Pairing of 36 active protons in the orbits above ²⁰⁸Pb: quasi-spin bounds

Above a frozen core, the model keeps six levels (h9/2, f7/2, i13/2, f5/2, p3/2, p1/2) at ε = 0, 0.9, 1.6, 2.8, 3.1, 3.6 MeV, with room for 5, 4, 7, 3, 2, 1 time-reversed pairs. Of the 36 protons, one in h9/2 and one in f7/2 stay unpaired (seniority 2), and their fixed energy 0.9 is left out. With p_j pairs in level j, and S₊ = Σ S_j₊ creating a pair in any state,
H = 1.8 p₂ + 3.2 p₃ + 5.6 p₄ + 6.2 p₅ + 7.2 p₆ − G S₊S₋, G = 0.3 MeV.
Bound the lowest energy E in this sector.

Bounds are rounded outwards (lower ones down, upper ones up), and the terms that go into them to the safe side. Gaps come from the printed numbers, unless stated otherwise.

Blocking leaves Ω = 4, 3, 7, 3, 2, 1 places for 17 pairs. The levels are quasi-spins 2, 3/2, 7/2, 3/2, 1, 1/2, with S_j₊S_j₋ = p_j(Ω_j − p_j + 1). The Fermi sea p = (4, 3, 7, 3, 0, 0) gives E ≤ 44.6 − 0.3·(4·1 + 3·1 + 7·1 + 3·1) = 39.5. The total quasi-spin is ≤ 10, so its Casimir gives S₊S₋ ≤ 17·4 = 68 and E ≥ 44.6 − 0.3·68 = 24.2. The state φ that attains 68 fills each level to 17/20, and has energy (17/20)·64.2 − 20.4 ≤ 34.17.

Schur complement. The state φ draws 17 of 20 places without replacement, so its energy variance is (17·3/19)·[304.2/20 − (64.2/20)²] ≤ 13.169. Orthogonal to φ the quasi-spin is ≤ 9, so S₊S₋ ≤ 16·3 and H ≥ 44.6 − 0.3·48 = 30.2. The lower root of (34.17 − E)(30.2 − E) = 13.169 gives E ≥ 28.04.

Hole pairs as bosons. The full levels have Σ 2ε_jΩ_j = 64.2, and S₊S₋ = S₋S₊ + 14. Since Ω_j − p_j ≥ S_j₋S_j₊/Ω_j, Cauchy–Schwarz shows that each of the 3 missing pairs takes away at most z, for any z > 7.2 with G Σ Ω_j/(z − 2ε_j) ≤ 1. At z = 10.042 that sum is 0.3·(4/10.042 + 3/8.242 + 7/6.842 + 3/4.442 + 2/3.842 + 1/2.842) < 1, so E ≥ 64.2 − 4.2 − 3·10.042 ≥ 29.87.

Two-level pieces. Write H as a sum of five pieces, each with one step of the spectrum and a share of G, so that E is at least the sum of their minima. With q pairs above level k, a piece is tridiagonal in q, for two quasi-spins that Perron–Frobenius makes maximal.
k | piece | quasi-spins | q | lowest ≥
1 | 1.8 q − 0.021 S₊S₋ | 2, 8 | 13 to 16 | 22.186
2 | 1.4 q − 0.048 S₊S₋ | 7/2, 13/2 | 10 to 13 | 11.417
3 | 2.4 q − 0.153 S₊S₋ | 7, 3 | 3 to 6 | 0.584
4 | 0.6 q − 0.039 S₊S₋ | 17/2, 3/2 | 0 to 3 | −1.357
5 | 1 q − 0.039 S₊S₋ | 19/2, 1/2 | 0 to 1 | −2.122
Piece 1 has diagonal (22.224, 24.192, 26.244, 28.38) and off-diagonal −0.021·(√168, √180, √96). Shifted by −22.186, its pivots are 0.0380, 0.0563, 2.65, 6.2 > 0.
Piece 2 has diagonal (11.744, 13.24, 14.928, 16.808) and off-diagonal −0.048·(√231, √288, √195). Shifted by −11.417, its pivots are 0.327, 0.195, 0.115, 1.5 > 0.
Piece 5 has diagonal (−1.989, −1.535) and off-diagonal −0.039·(√51). Shifted by 2.122, its pivots are 0.133, 0.0038 > 0.
Summing all five, E ≥ 30.70.

Barta. No off-diagonal element of H is positive, so E is at least the least local energy Hψ/ψ of any ψ > 0. With the amplitude Π x_j^p_j on each placement of the 17 pairs, Hψ/ψ = Σ 2ε_j p_j − G[17 + (Σ p_j/x_j)(Σ (Ω_j − p_j) x_j)]. For x = 1, 0.821, 0.681, 0.442, 0.379, 0.292, the five lowest of the 49 fillings p and the highest are
(4, 0, 7, 3, 2, 1): 58.8 − 0.3·(17 + 29.7681·2.463) ≥ 31.704
(4, 3, 7, 0, 2, 1): 47.4 − 0.3·(17 + 26.6348·1.326) ≥ 31.704
(4, 3, 7, 3, 0, 0): 44.6 − 0.3·(17 + 24.7205·1.05) ≥ 31.713
(4, 3, 7, 1, 2, 0): 45.8 − 0.3·(17 + 25.4726·1.176) ≥ 31.713
(4, 3, 4, 3, 2, 1): 54.6 − 0.3·(17 + 29.0169·2.043) ≥ 31.715
(2, 3, 7, 3, 2, 0): 57 − 0.3·(17 + 27.9975·2.292) ≥ 32.648
So E ≥ 31.704.

The projected BCS state (S₁₊ + 0.81 S₂₊ + 0.66 S₃₊ + 0.42 S₄₊ + 0.37 S₅₊ + 0.29 S₆₊)¹⁷|blocked⟩/17! has a squared norm of about 0.000294, the t¹⁷ coefficient of (1 + t)⁴ (1 + 0.6561 t)³ (1 + 0.4356 t)⁷ (1 + 0.1764 t)³ (1 + 0.1369 t)² (1 + 0.0841 t). It has ⟨p⟩ ≈ 3.80, 2.77, 6.21, 2.25, 1.39, 0.571 and, from unrounded values, Σ 2ε_j⟨p_j⟩ ≤ 50.2453 and ⟨S₊S₋⟩ ≥ 60.90426, so E ≤ 50.2453 − 0.3·60.90426 ≤ 31.9741. Barta's least and greatest local energies Hψ/ψ for a converged ψ > 0 (49 components, 20 ms) give 31.9720 ≤ E ≤ 31.9721, with ⟨p⟩ ≈ 3.80, 2.77, 6.22, 2.26, 1.39, 0.569. That upper bound is a gain of 7.5279 MeV on the sea, of which this projected state misses 0.027%.

The column G = 0.3 gives the gap from each lower bound above to 31.9721, as a share of that gain. The other two use their own gains, and retuned, unrounded bounds.
method | G = 0.075 | G = 0.3 | G = 1.2 | time
Casimir | 1228% | 103% | 18% | <1 ms
Schur | 1173% | 52% | 0.64% | <1 ms
bosons | 245% | 28% | 13% | 0.2 s
two-level pieces | 196% | 17% | 0.80% | 0.1 s
Barta | 72% | 3.6% | 0.13% | 40 ms